Testing six moments of three qubits

X, Y, Z are Pauli matrices. Does any state have these means?
  (a) ⟨X₃⟩ = −0.4, ⟨X₂Z₃⟩ = 0, ⟨Y₁Y₂⟩ = 0.8, ⟨Y₁Y₃⟩ = −0.4, ⟨Z₂X₃⟩ = 0.5, ⟨Y₁Z₂Y₃⟩ = 0.4
  (b) ⟨X₃⟩ = 0.6, ⟨X₂Z₃⟩ = 0.1, ⟨Y₁Y₂⟩ = −0.8, ⟨Y₁Y₃⟩ = 0.7, ⟨Z₂X₃⟩ = 0, ⟨Y₁Z₂Y₃⟩ = −0.4
  (c) ⟨X₃⟩ = −0.9, ⟨X₂Z₃⟩ = −0.6, ⟨Y₁Y₂⟩ = −0.5, ⟨Y₁Y₃⟩ = −0.1, ⟨Z₂X₃⟩ = −0.3, ⟨Y₁Z₂Y₃⟩ = 0.1
  (d) ⟨X₃⟩ = 0.9, ⟨X₂Z₃⟩ = 0.3, ⟨Y₁Y₂⟩ = −0.5, ⟨Y₁Y₃⟩ = −0.5, ⟨Z₂X₃⟩ = 0.2, ⟨Y₁Z₂Y₃⟩ = 0.3

(a) For A = x₁·Z₁X₂ + x₂·X₁Z₂ + x₃·X₁X₃ + x₄·Z₁Z₃ + x₅·iZ₁Y₃ with real x, every state has ⟨A†A⟩ = xᵀMx ≥ 0. Here Mᵢⱼ is the real part of ⟨Oᵢ†Oⱼ⟩, for the operators O in A:
  M₁₁ = 1; M₁₂ = ⟨Y₁Y₂⟩; M₁₃ = 0; M₁₄ = ⟨X₂Z₃⟩; M₁₅ = 0
  M₂₂ = 1; M₂₃ = ⟨Z₂X₃⟩; M₂₄ = 0; M₂₅ = ⟨Y₁Z₂Y₃⟩
  M₃₃ = 1; M₃₄ = −⟨Y₁Y₃⟩; M₃₅ = 0
  M₄₄ = 1; M₄₅ = ⟨X₃⟩
  M₅₅ = 1
With the given numbers, M = [[1, 0.8, 0, 0, 0], [0.8, 1, 0.5, 0, 0.4], [0, 0.5, 1, 0.4, 0], [0, 0, 0.4, 1, −0.4], [0, 0.4, 0, −0.4, 1]]. No principal 2 × 2 minor is negative. Completing squares,
  10xᵀMx = (2/5)(5x₁ + 4x₂)² + (2/5)(2x₃ + 5x₄ − 2x₅)² + (1/90)(18x₂ + 25x₃ + 20x₅)² + (178/45)(−x₃ + x₅)² − (5/2)x₃².

The squared forms are independent, so a negative coefficient makes xᵀMx negative for some x, and no state has these means. For example, A = 3Z₁X₂ − 4X₁Z₂ + 2X₁X₃ + iZ₁Y₃ demands 30 − 24⟨Y₁Y₂⟩ − 16⟨Z₂X₃⟩ − 8⟨Y₁Z₂Y₃⟩ ≥ 0, but 30 − 24·0.8 − 16·0.5 − 8·0.4 = −0.4.

(b) With the given numbers, M = [[1, −0.8, 0, 0.1, 0], [−0.8, 1, 0, 0, −0.4], [0, 0, 1, −0.7, 0], [0.1, 0, −0.7, 1, 0.6], [0, −0.4, 0, 0.6, 1]]. Completing squares,
  10xᵀMx = (1/10)(10x₃ − 7x₄)² + (2/5)(−4x₁ + 5x₂ − 2x₅)² + (1/90)(18x₁ + 5x₄ − 16x₅)² + (31/315)(7x₄ + 10x₅)² − (30/7)x₅².

No state has these means: A = Z₁X₂ + X₁Z₂ − X₁X₃ − Z₁Z₃ + iZ₁Y₃ demands 5 + 2⟨Y₁Y₂⟩ − 2⟨X₂Z₃⟩ − 2⟨Z₂X₃⟩ + 2⟨Y₁Z₂Y₃⟩ − 2⟨Y₁Y₃⟩ − 2⟨X₃⟩ ≥ 0, but 5 + 2·(−0.8) − 2·0.1 + 2·(−0.4) − 2·0.7 − 2·0.6 = −0.2.

(c) With the given numbers, M = [[1, −0.5, 0, −0.6, 0], [−0.5, 1, −0.3, 0, 0.1], [0, −0.3, 1, 0.1, 0], [−0.6, 0, 0.1, 1, −0.9], [0, 0.1, 0, −0.9, 1]]. Completing squares,
  10xᵀMx = (1/10)(10x₁ − 5x₂ − 6x₄)² + (1/10)(−3x₂ + 10x₃ + x₄)² + (9/70)(−3x₂ + 7x₄ − 10x₅)² + (1/26670)(381x₂ − 200x₅)² − (1660/381)x₅².

No state has these means: A = Z₁X₂ + 2Z₁Z₃ + 2iZ₁Y₃ demands 9 + 4⟨X₂Z₃⟩ + 8⟨X₃⟩ ≥ 0, but 9 + 4·(−0.6) + 8·(−0.9) = −0.6.

(d) With the given numbers, M = [[1, −0.5, 0, 0.3, 0], [−0.5, 1, 0.2, 0, 0.3], [0, 0.2, 1, 0.5, 0], [0.3, 0, 0.5, 1, 0.9], [0, 0.3, 0, 0.9, 1]]. Completing squares,
  10xᵀMx = (1/10)(10x₁ − 5x₂ + 3x₄)² + (1/10)(2x₂ + 10x₃ + 5x₄)² + (1/10)(3x₂ + 9x₄ + 10x₅)² + (1/155)(31x₂ − 11x₄)² − (707/310)x₄².

No state has these means: A = X₁Z₂ − X₁X₃ + 2Z₁Z₃ − 2iZ₁Y₃ demands 10 − 2⟨Z₂X₃⟩ − 4⟨Y₁Z₂Y₃⟩ + 4⟨Y₁Y₃⟩ − 8⟨X₃⟩ ≥ 0, but 10 − 2·0.2 − 4·0.3 + 4·(−0.5) − 8·0.9 = −0.8.